Orientation of germylsilane in 400 kV/cm and 50 GW/cm²

Treat germylsilane (SMILES [SiH3][GeH3]) as a rigid symmetric top with B = 3.546 GHz. A static field of 400 kV/cm acts on its dipole of 0.14 D, and a nonresonant laser of 50 GW/cm², polarized along that field, acts on its polarizability anisotropy of 3.1 Å³ (B3LYP/def2-SVPD). The coupling is 0.5034 GHz per D·kV/cm and 0.3163 GHz per Å³·GW/cm². In units of B, rounded, with constants dropped and nuclear spin ignored,

H = J² − 7.95 cos θ − 13.8 cos²θ,

where θ is the angle between axis and field. The angular momentum J has projection M = 0 on the field and K = 1 on the axis. Bound the lowest energy E in this sector, and its ⟨cos θ⟩. All claims are about this model, not about experiment.

Bounds, including derived ones and the tabulated min U and max U, are rounded outwards (lower ones down, upper ones up). Slacks come from the printed numbers.

Put c = cos θ and write the state's θ dependence as (1 − c²)^(1/2)f(c). Then H takes f to −(1 − c²)f″ + 4cf′ + (2 − 7.95c − 13.8c²)f. Dropping the derivatives gives E ≥ −19.75, from c = 1. The field-free state f = 1 has ⟨c⟩ = 0 and ⟨c²⟩ = 0.2, so E ≤ −0.760.

For f = exp(∫W dc) the local energy is

U = 2 − 7.95c − 13.8c² + 4cW − (1 − c²)(W′ + W²),

and Barta's inequalities put E between its least and greatest values on [−1, 1]. The least is concave in W, so finding a good polynomial W is a convex problem.

W = 2 gives U = −2 + 0.05c − 9.8c², with minima −11.85 at c = −1 and −11.75 at c = 1.

W = 2.1 + 1.3c gives U = −3.71 − 5.01c − 4.58c² + 5.46c³ + 1.69c⁴, with minima −7.050 at c = −1 and −7.206 at c = 0.74.

W = 2.55 + 1.248c − 0.563c² gives U ≈ −5.7505 − 2.9888c + 0.2563c² + 4.39205c³ − 1.63077c⁴ − 1.40525c⁵ + 0.31697c⁶, with minima −6.8060 at c = −1, −6.8101 at c = 0.63 and −6.8100 at c = 1.

In the table, Ritz's upper bound uses a polynomial f of one degree more than W. Degree 25 gives E ≤ −6.73734165, which is 5.98 below the field-free state's energy. Slack is the distance from min U up to that bound, relative to 5.98. The moments are those of the dual optimum, an uncertified distribution on the lowest points of U.

degree of W | min U | slack | max U | Ritz | ⟨c⟩ | ⟨c²⟩ | time
0 | −11.9 | 86% | −1.9 | −3.9 | 0.000 | 1.000 | 30 ms
1 | −7.21 | 7.9% | −2.7 | −5.88 | 0.641 | 0.582 | 40 ms
2 | −6.811 | 1.2% | −4.7 | −6.55 | 0.699 | 0.551 | 60 ms
3 | −6.7450 | 0.13% | −6.12 | −6.712 | 0.709 | 0.547 | 100 ms
5 | −6.737430 | 0.0015% | −6.03 | −6.73716 | 0.709 | 0.546 | 200 ms
7 | −6.737371 | 0.00049% | −5.76 | −6.73734125 | 0.709 | 0.546 | 300 ms
10 | −6.7373434 | 2.9×10⁻⁵% | −6.717 | −6.73734165 | 0.709 | 0.546 | 700 ms

The state of degree 25 has ⟨c⟩ = 0.709 and ⟨c²⟩ = 0.546. Altogether −6.7373434 ≤ E ≤ −6.73734165, or about −23.89 GHz for germylsilane. Barta's lower bound is closer than Ritz's upper one at degree 1, 2, 3 and 5. The constant W = 7.95/4 would make U flat, and the bound exact, if the cos²θ coupling were W² ≈ 3.95 in place of 13.8.

E is concave in the coupling x = 7.95 of cos θ, with slope −⟨cos θ⟩. Lower bounds on either side (each from its own W), with the Ritz bound at x (rounded up), therefore enclose the slope. W of degree 0 gives E ≥ −18 at x = −22.05 and E ≥ −31 at 37.95, so (−18 + 6)/30 ≤ ⟨cos θ⟩ ≤ (−6 + 31)/30, or −0.4 ≤ ⟨cos θ⟩ ≤ 0.9. W of degree 1 gives E ≥ −5.4 at x = 4.95 and E ≥ −9.2 at 10.95, so (−5.4 + 6.7)/3 ≤ ⟨cos θ⟩ ≤ (−6.7 + 9.2)/3, or 0.43 ≤ ⟨cos θ⟩ ≤ 0.84. W of degree 10 gives E ≥ −6.71607 at x = 7.92 and E ≥ −6.758625 at 7.98, so (−6.71607 + 6.737341)/0.03 ≤ ⟨cos θ⟩ ≤ (−6.737341 + 6.758625)/0.03, or 0.70903 ≤ ⟨cos θ⟩ ≤ 0.70947. The mean dipole of germylsilane along the field is between 0.099264 and 0.099326 D.

Gaps and ratios use the printed bounds unless stated. Intermediate decimals and uncertified values are each rounded from full precision. The final lower bound is the table's at degree 10.